Lehmann's bounds on four ¹Σg⁺ levels of Li₂He₂⁸⁺ (line with spacings R, 2R/3 and R, R = 1 bohr)

Two electrons move in the continuum around fixed nuclei: He(1), Li(1), Li(2) and He(2) lie on a line in that order, with spacings R, 2R/3 and R, where R = 1. In atomic units Ĥ = h₁ + h₂ + 1/r₁₂, with h = −∇²/2 − 2/r_He(1) − 3/r_Li(1) − 3/r_Li(2) − 2/r_He(2). Energies omit the nuclear repulsion, 9/0.6667 + 2·6/1 + 2·6/1.6667 + 4/2.6667 ≈ 34.20. The point group is D∞h, of whose rotations about the z axis only multiples of 45° are used to sort the states. In the sector ¹Σg⁺ (totally symmetric), the levels are E₀ ≤ E₁ ≤ …, with each multiplet counted once. Enclose the lowest few together.

Energy bounds are rounded outwards (lower ones and ρ down, upper ones up), and certified gaps are rounded up. Heights above E₀ and their percentages come from the printed bounds.

The states of h below −2.27 are counted by the eigenvalues above 1 of its Birman–Schwinger kernel. Expanding that in 2024 Sturmians, with a bound on the rest, shows that eigenvalue number 31 is at most 0.982, so there are only 30: 6×σg + 4×σu + 4×πu + 2×πg + 2×δg + δu + φu. Gaussian orbitals |i⟩ approximate those, and 2×σu + 2×πu + 2×σg + πg + δg more allow for correlation. Bounds on their residuals prove h ≥ Σ eᵢ|i⟩⟨i| − 2.27(1 − P), where P projects on all 42. These are the main ones used below, with their radius about the centre of charge, their mean inverse distance from each kind of centre (which shows where they sit) and their e:

orbital | √⟨r²⟩ | ⟨1/r_He(1)⟩ | ⟨1/r_Li(1)⟩ | e
1σg | 0.525 | 0.78 | 2.56 | −13.039
1σu | 0.810 | 0.95 | 2.03 | −9.568
2σg | 1.34 | 1.35 | 0.98 | −7.191
2σu | 1.4 | 1.31 | 1.19 | −6.199
3σg | 1.4 | 0.68 | 0.96 | −5.146
4σg | 2.2 | 0.65 | 0.68 | −3.624
5σg | 2.4 | 0.47 | 0.60 | −2.941

Without repulsion a configuration has its bare energy, the sum of its e. A state with an electron outside P is only known to lie above −13.039 − 2.27 = −15.309, a ceiling on every bound from these orbitals. Bazley's projection restores part of the repulsion: by Cauchy–Schwarz, 1/r₁₂ is at least the operator that is (Q r₁₂ Q)⁻¹ on a set Q of configurations and 0 elsewhere, so that replacement lowers every level.

Alone in Q, a configuration is lifted by 1/⟨r₁₂⟩, which is less than its true ⟨1/r₁₂⟩, while the others stay at their bare energies. The lowest few are:

sector | configuration | bare | ⟨r₁₂⟩ | bare + 1/⟨r₁₂⟩ | ⟨1/r₁₂⟩
¹Σg⁺ | (1σg)² | −13.039 − 13.039 = −26.078 | 0.6732 | −24.59 | 1.97
¹Σg⁺ | 1σg 2σg | −13.039 − 7.191 = −20.230 | 1.332 | −19.48 | 0.998
¹Σg⁺ | (1σu)² | −9.568 − 9.568 = −19.136 | 1.017 | −18.15 | 1.42
¹Σg⁺ | 1σg 3σg | −13.039 − 5.146 = −18.185 | 1.356 | −17.45 | 0.942
¹Σg⁺ | 1σg 4σg | −13.039 − 3.624 = −16.663 | 2.098 | −16.19 | 0.685
¹Σg⁺ | 1σg 5σg | −13.039 − 2.941 = −15.980 | 2.323 | −15.55 | 0.589
¹Σg⁺ | 1σu 2σu | −9.568 − 6.199 = −15.767 | 1.415 | −15.06 | 1.15

That projection supplies a ρ ≤ Eₙ. Take the lowest n Ritz functions ψ of K correlated Gaussians, with upper bounds λ and residuals r = (Ĥ − λ)ψ. If their matrix of (Ĥ − x)(Ĥ − ρ) has k negative eigenvalues, then at least k levels lie between x and ρ, so Eₙ₋ₖ > x. That is Lehmann's bound. Even with half its kinetic energy, h is certified to stay above −18.9. So with T the electrons' kinetic energy and any s > 0, Ĥ + c ≥ (T + s)/2 for c = 37.8 + s/2. Dividing the product by Ĥ + c gives a weighted bound, in which (ρ + c)μ takes the place of ‖r‖² when x is near λ, for a certified μ ≥ 2⟨r|(T + s)⁻¹|r⟩. For comparison, "one by one" estimates the gap from applying that to single functions from the top down, each taking as its ρ the better of the result for the level above and Bazley's bound on it.

¹Σg⁺ has 8·9/2 (σg⊗σg) + 6·7/2 (σu⊗σu) + 6·7/2 (πu⊗πu) + 3·4/2 (πg⊗πg) + 3·4/2 (δg⊗δg) + 1·2/2 (δu⊗δu) + 1·2/2 (φu⊗φu) = 92 configurations. With Q made from the lowest orbitals:

orbitals | size of Q | E₀ ≥ | E₁ ≥ | E₂ ≥ | E₃ ≥ | E₄ ≥
1 | 1 | −24.593 | −20.230 | −19.136 | −18.185 | −16.663
2 | 2 | −24.547 | −20.230 | −18.185 | −18.108 | −16.663
3 | 4 | −24.514 | −19.443 | −18.185 | −18.047 | −16.663
5 | 5 | −24.502 | −19.443 | −18.185 | −18.045 | −16.663
7 | 10 | −24.464 | −19.417 | −18.000 | −17.417 | −16.663
13 | 14 | −24.457 | −19.416 | −17.996 | −17.416 | −16.663
18 | 28 | −24.441 | −19.383 | −17.976 | −17.404 | −16.143
30 | 49 | −24.432 | −19.375 | −17.966 | −17.377 | −16.129
35 | 72 | −24.374 | −19.346 | −17.942 | −17.340 | −16.096
42 | 92 | −24.339 | −19.335 | −17.899 | −17.321 | −16.084

Take n = 4, ρ = −16.084, s = 10 and c = 42.8. In brackets is each Ritz value's gap to its weighted lower bound, with both rounded outwards:

K | λ₀ | λ₁ | λ₂ | λ₃ | seconds
8 | −23.994 (3.749) | −18.711 (7.071) | −17.265 (7.649) | −16.951 (6.157) | 0.1
16 | −24.142 (0.496) | −19.138 (2.506) | −17.665 (3.537) | −17.183 (2.435) | 0.3
32 | −24.197 (0.102) | −19.250 (0.451) | −17.780 (0.951) | −17.248 (0.792) | 0.8
64 | −24.207 (0.016) | −19.270 (0.090) | −17.805 (0.152) | −17.264 (0.201) | 2.6
128 | −24.2094 (0.0021) | −19.2747 (0.0100) | −17.809 (0.019) | −17.268 (0.025) | 9.6
256 | −24.20964 (0.00018) | −19.27519 (0.00093) | −17.8101 (0.0020) | −17.2693 (0.0026) | 46

At K = 256, the certified gaps compare with the estimates from the matrix's diagonal alone:

level | ‖r‖²/(ρ − λ) | unweighted gap | μ(ρ + c)/(ρ − λ) | weighted gap | one by one
E₀ | 1.95/8.12564 ≈ 0.24 | 0.25 | 5.40×10⁻⁵·26.716/8.12564 ≈ 0.00018 | 0.00018 | 0.00026
E₁ | 1.70/3.19119 ≈ 0.53 | 0.54 | 0.000110·26.716/3.19119 ≈ 0.00092 | 0.00093 | 0.0019
E₂ | 1.67/1.7261 ≈ 0.97 | 0.97 | 0.000119·26.716/1.7261 ≈ 0.0018 | 0.0020 | 0.0056
E₃ | 1.37/1.1853 ≈ 1.2 | 1.2 | 0.000111·26.716/1.1853 ≈ 0.0025 | 0.0026 | 0.0025

level | leading configurations (uncertified) | best enclosure | height above E₀
E₀ | (1σg)² 98% | [−24.20982, −24.20964] | —
E₁ | 1σg 2σg 97% | [−19.27612, −19.27519] | [4.93352, 4.93463] (±0.011%)
E₂ | (1σu)² 92% | [−17.8121, −17.8101] | [6.39754, 6.39972] (±0.017%)
E₃ | 1σg 3σg 93% | [−17.2719, −17.2693] | [6.93774, 6.94052] (±0.020%)